Building a superpotential for a Woods–Saxon well, one function at a time

In the continuum in three dimensions, H = −21∇² + V(r), in MeV and fm, with V(r) = −50/(1 + e^((r − 4)/0.8)). Bound the lowest level E with ℓ = 2 by factorizing H. Errors are relative to the binding energy.

Bounds are rounded outwards (lower ones down, upper ones up). Errors come from the printed numbers, unless stated otherwise.

For ℓ = 2 and any φ(r), let A = d/dr − 3/r + φ. On reduced radial functions H = 21A†A + L, where L = V + 21(φ′ + 6φ/r − φ²), so E ≥ inf L (Barta), as A†A ≥ 0. If the solution of Au = 0 has a finite norm and energy, it gives the upper bound ⟨L⟩. Maximizing inf L is a convex problem. Of 27 candidate terms, each step adds the one that does best and can be rounded and proved in interval arithmetic, with near ties going to the shorter formula. A few of the others, picked by rank, are compared with it, using unrounded and uncertified optima. The tables give each step's bounds, L at a few radii, and the time to round and prove the lower bound. Errors are measured from the middle of the node count's interval.

1. Alone, r e^(−0.01r²) leaves an error of 22%. Using r/(25 + r²) instead would make it 1.6 times as large, and using r e^(−0.2r) instead would make it 1.7 times as large. With φ = 0.29r e^(−0.01r²), L = 42.63e^(−0.01r²) − 0.1218r²e^(−0.01r²) − 1.7661r²e^(−0.02r²) − 50/(1 + e^(1.25r − 5)) ≥ −14.3, tightest at r ≈ 2.9.
2. Adding r/(100 + r²) removes 27% of the error. That gain would be 95% as large with r/√(100 + r²), 2.7% with 1/(5 + r) and under 1% with 1/r. With φ = 0.5r e^(−0.01r²) − 19r/(100 + r²), L = 73.5e^(−0.01r²) − 0.21r²e^(−0.01r²) − 5.25r²e^(−0.02r²) − 50/(1 + e^(1.25r − 5)) − 2793/(100 + r²) + 399r²e^(−0.01r²)/(100 + r²) − 6783r²/(100 + r²)² ≥ −13.6, tightest at r ≈ 3.1.
3. Adding r e^(−0.25r²) removes 16% of the error. That gain would be 26% as large with r e^(−r), under 1% with 1/√r and under 1% with a constant. With φ = 0.5r e^(−0.01r²) − 19r/(100 + r²) − 0.06r e^(−0.25r²), φ′ = 0.01(50 − r²)e^(−0.01r²) + 19(10 + r)(r − 10)/(100 + r²)² + 0.03(r² − 2)e^(−0.25r²) and L ≥ −13.3, tightest at r ≈ 3.1 and 7.9.
4. Adding 1/r removes 42% of the error. That gain would be 95% as large with 1/(1 + r). With φ = 0.49r e^(−0.01r²) − 20r/(100 + r²) − 0.37r e^(−0.25r²) + 0.543/r, φ′ = 0.0098(50 − r²)e^(−0.01r²) + 20(10 + r)(r − 10)/(100 + r²)² + 0.185(r² − 2)e^(−0.25r²) − 0.543/r² and L ≥ −12.65, tightest at r ≈ 1.7, 3.5, 7.7 and 22.

A validated node count gives −11.735 < E < −11.734.
step | lower | error | upper | error | L(1) | L(2.4) | L(3.4) | L(4.5) | L(7) | time
1 | −14.3 | 22% | u ∉ L² | – | −8.5 | −13.5 | −13.4 | −8.5 | −11.2 | 30 ms
2 | −13.6 | 16% | u ∉ L² | – | −5.8 | −12.1 | −13.3 | −9.6 | −12.3 | 30 ms
3 | −13.3 | 13% | u ∉ L² | – | −11.7 | −12.4 | −13.0 | −9.5 | −12.3 | 0.1 s
4 | −12.65 | 7.8% | u ∉ L² | – | 4.75 | −11.70 | −12.61 | −10.69 | −12.16 | 0.1 s

Refitting without one term multiplies the final unrounded error by 2.0 (r e^(−0.01r²)), 1.3 (r/(100 + r²)), 2.0 (r e^(−0.25r²)) and 1.6 (1/r). At step 2 the dual optimum (uncertified), the lowest-energy distribution that these terms can't rule out, puts probabilities 0.844, 0.141 and 0.015 at r ≈ 3.11, 7.82 and 21.9. Its ⟨r⟩ ≈ 4.06 and ⟨V⟩ ≈ −31.8 compare with the true 3.46 and −31.8.